Quantum Max Cut on a graph with 11 vertices and 23 edges

On 11 qubits, hᵢⱼ = (1 − SWAPᵢⱼ)/2 projects on a singlet. Bound the top eigenvalue λ of Σ hᵢⱼ over the 23 edges 1–2, 1–4, 1–5, 1–10, 2–3, 2–5, 2–7, 3–4, 3–5, 3–11, 4–5, 4–8, 5–6, 6–7, 6–8, 6–10, 6–11, 7–8, 7–9, 8–9, 9–10, 9–11, 10–11.

Bounds are rounded outwards (lower ones down, upper ones up). Percentages come from the printed bounds, and the share of λ that the matching achieves is rounded down.

Any state's score bounds λ from below. A maximum cut, {1,3,5,7,8,10,11} | {2,4,6,9}, misses 1–5, 1–10, 3–5, 3–11, 7–8, 10–11, and scores 17/2 as a product state. Singlets on the matching 1–10, 3–11, 4–8, 5–6, 7–9 leave 1/4 on the other edges, and score 5 + 18/4 = 9.5.

From above, a star of d edges has Σh ≤ (d+1)/2, so the positive parts of 2⟨h⟩ − 1 form a fractional matching. Its dual, yᵢ + yⱼ ≥ 1 with y = 1/2 on every vertex, gives λ ≤ (23 + 5.5)/2 = 14.25.

Squares of Hermitian operators are nonnegative, and expand by h² = h and {hᵢⱼ, hᵢₖ} = (hᵢⱼ + hᵢₖ − hⱼₖ)/2. Images are under the 8 symmetries generated by (1 3)(10 11), (2 4)(7 8) and (1 2)(3 4)(7 10)(8 11).
  (6 − 2(h₁,₂ + h₁,₄) − 3(h₁,₅ + h₁,₁₀))² = 36 − 12(h₁,₂ + h₁,₄) − 16.5(h₁,₅ + h₁,₁₀) − 2h₂,₄ − 3(h₂,₅ + h₂,₁₀ + h₄,₅ + h₄,₁₀) − 4.5h₅,₁₀, weight 13, 4 images
  (3 − (h₁,₅ + h₂,₅ + h₃,₅ + h₄,₅ + h₅,₆))² = 9 − 3(h₁,₅ + h₂,₅ + h₃,₅ + h₄,₅ + h₅,₆) − 0.5(h₁,₂ + h₁,₃ + h₁,₄ + h₁,₆ + h₂,₃ + h₂,₄ + h₂,₆ + h₃,₄ + h₃,₆ + h₄,₆), weight 7
  (9 − 4h₅,₆ − 3(h₆,₇ + h₆,₈ + h₆,₁₀ + h₆,₁₁))² = 81 − 32h₅,₆ − 25.5(h₆,₇ + h₆,₈ + h₆,₁₀ + h₆,₁₁) − 6(h₅,₇ + h₅,₈ + h₅,₁₀ + h₅,₁₁) − 4.5(h₇,₈ + h₇,₁₀ + h₇,₁₁ + h₈,₁₀ + h₈,₁₁ + h₁₀,₁₁), weight 9
  (5 − 2(h₇,₉ + h₈,₉ + h₉,₁₀ + h₉,₁₁))² = 25 − 10(h₇,₉ + h₈,₉ + h₉,₁₀ + h₉,₁₁) − 2(h₇,₈ + h₇,₁₀ + h₇,₁₁ + h₈,₁₀ + h₈,₁₁ + h₁₀,₁₁), weight 8
  (6 − 3(h₁,₁₀ + h₉,₁₀) − 2(h₆,₁₀ + h₁₀,₁₁))² = 36 − 16.5(h₁,₁₀ + h₉,₁₀) − 12(h₆,₁₀ + h₁₀,₁₁) − 3(h₁,₆ + h₁,₁₁ + h₆,₉ + h₉,₁₁) − 4.5h₁,₉ − 2h₆,₁₁, weight 6, 4 images
  (3 − 2(h₇,₈ + h₇,₉ + h₈,₉))² = 9 − 6(h₇,₈ + h₇,₉ + h₈,₉), weight 19, 2 images
The weighted sum is ≥ 0, with constant 4×13×36 + 7×9 + 9×81 + 8×25 + 4×6×36 + 2×19×9 = 4070. Dropping non-edges, each coefficient of −h should reach 314:
  1–2, 1–4, 2–3, 3–4: 2×13×12 + 7×0.5 = 315.5
  1–5, 2–5, 3–5, 4–5: 13×16.5 + 2×13×3 + 7×3 = 313.5, short by 0.5 each
  1–10, 2–7, 3–11, 4–8: 13×16.5 + 6×16.5 = 313.5, short by 0.5 each
  5–6: 7×3 + 9×32 = 309, short by 5
  6–7, 6–8, 6–10, 6–11: 9×25.5 + 6×12 + 6×2 = 313.5, short by 0.5 each
  7–8, 10–11: 9×4.5 + 8×2 + 2×6×12 + 19×6 = 314.5
  7–9, 8–9, 9–10, 9–11: 8×10 + 6×16.5 + 6×3 + 19×6 = 311, short by 3 each
Since h ≤ 1, λ ≤ (4070 + 23)/314 < 13.0351.

Diagonalization certifies 11.3915 ≤ λ ≤ 11.3916. Measured from the lower end, the stars are 25% off and these squares 14%. At level k of a hierarchy, a semidefinite program finds the best sum of squares of degree-k polynomials in Paulis or swaps:
  Pauli level 1 (16 moments): λ ≤ 15.9585, 40% off
  swap level 1 (189 moments): λ ≤ 12.0185, 5.5% off
  Pauli level 2 (189 moments, 0.1 s): λ ≤ 11.7270, 2.9% off
  swap level 1 plus products of two edges (999 moments, 2 s): λ ≤ 11.3942, 0.024% off

Uncertified ⟨h⟩ at swap level 1 (in brackets, the top eigenstate), for one edge of each symmetry class: 0.48 (0.51) on 1–2, 0.45 (0.44) on 1–5, 0.70 (0.57) on 1–10, 0.63 (0.59) on 5–6, 0.51 (0.57) on 6–7, 0.30 (0.03) on 7–8, 0.55 (0.59) on 7–9. The relaxation puts 17.850 on the 55 pairs within {1…11}, where a total spin ≥ 1/2 allows (11 − 1)(11 + 3)/8 = 17.5. That constraint alone gives 11.8722, closing 23% of the gap.

Total spin 11/2 scores 0. For each lower total spin S, the top eigenvalue, and its bound from swap level 1 with ⟨hS²⟩ = S(S+1)⟨h⟩ imposed:
  S = 9/2, irrep [10,1], dimension 11 − 1 = 10: x/2 ≈ 3.676, where x⁴ − 19x³ + 127x² − 346x + 308 = 0; bound 3.705
  S = 7/2, irrep [9,2], dimension 55 − 11 = 44: 6.534; bound 6.851
  S = 5/2, irrep [8,3], dimension 165 − 55 = 110: 8.940; bound 9.239
  S = 3/2, irrep [7,4], dimension 330 − 165 = 165: 10.655; bound 10.925
  S = 1/2, irrep [6,5], dimension 462 − 330 = 132: 11.392; bound 11.857
Only S = 1/2 has a bound reaching λ.

By the printed squares alone, the matching achieves 9.5/13.0351 ≥ 72.8% of λ.